28 free fermions in an undecomino

· A B C D
· E F G ·
H I · · ·
J K · · ·

A to K are unit squares. Spinless fermions fill the lowest 28 levels λₙ of the continuum −∇² in their union, which has hard walls. Bound each level and the total energy. What would spin change?

Bounds are rounded outwards (lower ones down, upper ones up). Gaps and percentages come from the printed bounds.

With area 11, the Li–Yau bound on the sum is 2π×28²/11 ≥ 447.8. Cutting the region into rectangles, and freeing each side that isn't entirely wall, lowers every level. A rectangle's levels are π² times the sum of (half-waves/length)² along x and y:

piece | size | hard on | levels/π²
AE | 1×2 | left, top | (1/2)² + (1/4)² = 5/16; (1/2)² + (3/4)² = 13/16; (1/2)² + (5/4)² = 29/16; (3/2)² + (1/4)² = 37/16; (3/2)² + (3/4)² = 45/16; (1/2)² + (7/4)² = 53/16; too high: (3/2)² + (5/4)² = 61/16
BCFG | 2×2 | bottom, top | 0 + (1/2)² = 1/4; (1/2)² + (1/2)² = 1/2; 0 + 1 = 1; (1/2)² + 1 = 5/4; 1 + (1/2)² = 5/4; 1 + 1 = 2; 0 + (3/2)² = 9/4; (1/2)² + (3/2)² = 5/2; (3/2)² + (1/2)² = 5/2; 1 + (3/2)² = 13/4; (3/2)² + 1 = 13/4; too high: 0 + 2² = 4
D | 1×1 | right, bottom, top | (1/2)² + 1 = 5/4; (3/2)² + 1 = 13/4; too high: (1/2)² + 2² = 17/4
HIJK | 2×2 | left, right, bottom | (1/2)² + (1/4)² = 5/16; (1/2)² + (3/4)² = 13/16; 1 + (1/4)² = 17/16; 1 + (3/4)² = 25/16; (1/2)² + (5/4)² = 29/16; (3/2)² + (1/4)² = 37/16; 1 + (5/4)² = 41/16; (3/2)² + (3/4)² = 45/16; (1/2)² + (7/4)² = 53/16; too high: (3/2)² + (5/4)² = 61/16

Hard partitions raise every level:

piece | size | levels/π²
ABCEFG | 3×2 | (1/3)² + (1/2)² = 13/36; (2/3)² + (1/2)² = 25/36; (1/3)² + 1 = 10/9; 1 + (1/2)² = 5/4; (2/3)² + 1 = 13/9; 1 + 1 = 2; (4/3)² + (1/2)² = 73/36; (1/3)² + (3/2)² = 85/36; (2/3)² + (3/2)² = 97/36; (4/3)² + 1 = 25/9; (5/3)² + (1/2)² = 109/36; 1 + (3/2)² = 13/4; (5/3)² + 1 = 34/9; (4/3)² + (3/2)² = 145/36; (1/3)² + 2² = 37/9; 2² + (1/2)² = 17/4; (2/3)² + 2² = 40/9; too high: 1 + 2² = 5
D | 1×1 | 1 + 1 = 2; too high: 1 + 2² = 5
HIJK | 2×2 | (1/2)² + (1/2)² = 1/2; (1/2)² + 1 = 5/4; 1 + (1/2)² = 5/4; 1 + 1 = 2; (1/2)² + (3/2)² = 5/2; (3/2)² + (1/2)² = 5/2; 1 + (3/2)² = 13/4; (3/2)² + 1 = 13/4; (1/2)² + 2² = 17/4; 2² + (1/2)² = 17/4; too high: (3/2)² + (3/2)² = 9/2

Crouzeix–Raviart levels μₙ on triangles of diameter at most h give 1/λₙ ≤ 1/μₙ + (0.1893h)² (Liu). This proves λ₃₀ ≥ 42.9, which lets the Lehmann–Goerisch method turn 29 piecewise polynomial Ritz functions into lower bounds. Level by level, there are four lower bounds and two upper ones:

n | ≥ cut | ≥ enclosing 5×4 box | ≥ Liu | ≥ Lehmann | ≤ Ritz | ≤ partitioned
1 | 2.46 | 1.01 | 3.40 | 3.4127 | 3.4128 | 3.57
2 | 3.08 | 2.19 | 4.66 | 4.6842 | 4.6843 | 4.94
3 | 3.08 | 2.86 | 6.29 | 6.3221 | 6.3222 | 6.86
4 | 4.93 | 4.04 | 9.59 | 9.6795 | 9.6796 | 10.97
5 | 8.01 | 4.16 | 10.44 | 10.5099 | 10.5100 | 12.34
6 | 8.01 | 5.94 | 11.57 | 11.6465 | 11.6466 | 12.34
7 | 9.86 | 6.02 | 12.25 | 12.3150 | 12.3151 | 12.34
8 | 10.48 | 6.93 | 13.32 | 13.3965 | 13.3966 | 14.26
9 | 12.33 | 7.13 | 14.49 | 14.5903 | 14.5904 | 19.74
10 | 12.33 | 8.78 | 17.30 | 17.4299 | 17.4300 | 19.74
11 | 12.33 | 9.10 | 19.60 | 19.7392 | 19.7393 | 19.74
12 | 15.42 | 10.26 | 19.65 | 19.8364 | 19.8365 | 20.02
13 | 17.88 | 10.48 | 21.44 | 21.6518 | 21.6519 | 23.31
14 | 17.88 | 11.44 | 23.12 | 23.4032 | 23.4034 | 24.68
15 | 19.73 | 11.86 | 24.20 | 24.4855 | 24.4857 | 24.68
16 | 22.20 | 12.33 | 25.17 | 25.4574 | 25.4576 | 26.60
17 | 22.82 | 13.42 | 25.34 | 25.6072 | 25.6074 | 27.42
18 | 22.82 | 14.82 | 28.26 | 28.6449 | 28.6453 | 29.89
19 | 24.67 | 15.42 | 28.81 | 29.1402 | 29.1407 | 32.08
20 | 24.67 | 15.81 | 30.98 | 31.3966 | 31.3974 | 32.08
21 | 25.29 | 16.18 | 31.22 | 31.6102 | 31.6111 | 32.08
22 | 27.75 | 16.67 | 32.49 | 32.9219 | 32.9230 | 37.29
23 | 27.75 | 17.00 | 35.72 | 36.2880 | 36.2906 | 39.76
24 | 32.07 | 18.97 | 37.47 | 38.1354 | 38.1402 | 40.58
25 | 32.07 | 19.73 | 38.06 | 38.6676 | 38.6750 | 41.95
26 | 32.07 | 19.76 | 38.82 | 39.6070 | 39.6138 | 41.95
27 | 32.69 | 19.96 | 40.53 | 41.2951 | 41.3106 | 41.95
28 | 32.69 | 21.73 | 41.32 | 42.0900 | 42.1277 | 43.87

Below, bracketing sums the cut and partitioned columns, and the finer Liu row and the last row sum theirs. The other rows are separate runs. Rows with a polynomial degree use Lehmann–Goerisch and Ritz, on meshes that are plain or graded towards the re-entrant corners. Liu's totals are compared with the last upper bound.

method | size | total ≥ | total ≤ | gap/upper | time
bracketing | 4 and 3 pieces | 517 | 698 | 26% | –
Liu, h = 0.35 | 492 edges | 545.2 | – | 17% | 0.1 s
Liu, h = 0.088 | 8304 edges | 645.5 | – | 1.3% | 1.6 s
degree 2 | 141 functions | no bound, as Ritz value 29 is 45.67 | 695.2 | – | 10 ms
degree 3 | 343 functions | 577 | 658 | 12% | 40 ms
degree 3, graded | 649 functions | 592 | 657 | 9.9% | 60 ms
degree 5, graded | 2751 functions | 653.964 | 654.045 | 0.012% | 0.2 s

With spin ½, the 28 particles can share orbitals.

up, down | lower | upper | share of the polarized energy
27, 1 | 615.28 | 615.33 | 94%
26, 2 | 578.67 | 578.71 | 88%
25, 3 | 545.39 | 545.42 | 83%
24, 4 | 516.40 | 516.42 | 79%
23, 5 | 488.77 | 488.79 | 75%
22, 6 | 464.13 | 464.15 | 71%
21, 7 | 443.52 | 443.54 | 68%
20, 8 | 425.31 | 425.32 | 65%
19, 9 | 408.50 | 408.52 | 62%
18, 10 | 396.79 | 396.81 | 61%
17, 11 | 387.89 | 387.90 | 59%
16, 12 | 382.12 | 382.13 | 58%
15, 13 | 378.31 | 378.32 | 58%
14, 14 | 377.23 | 377.24 | 58%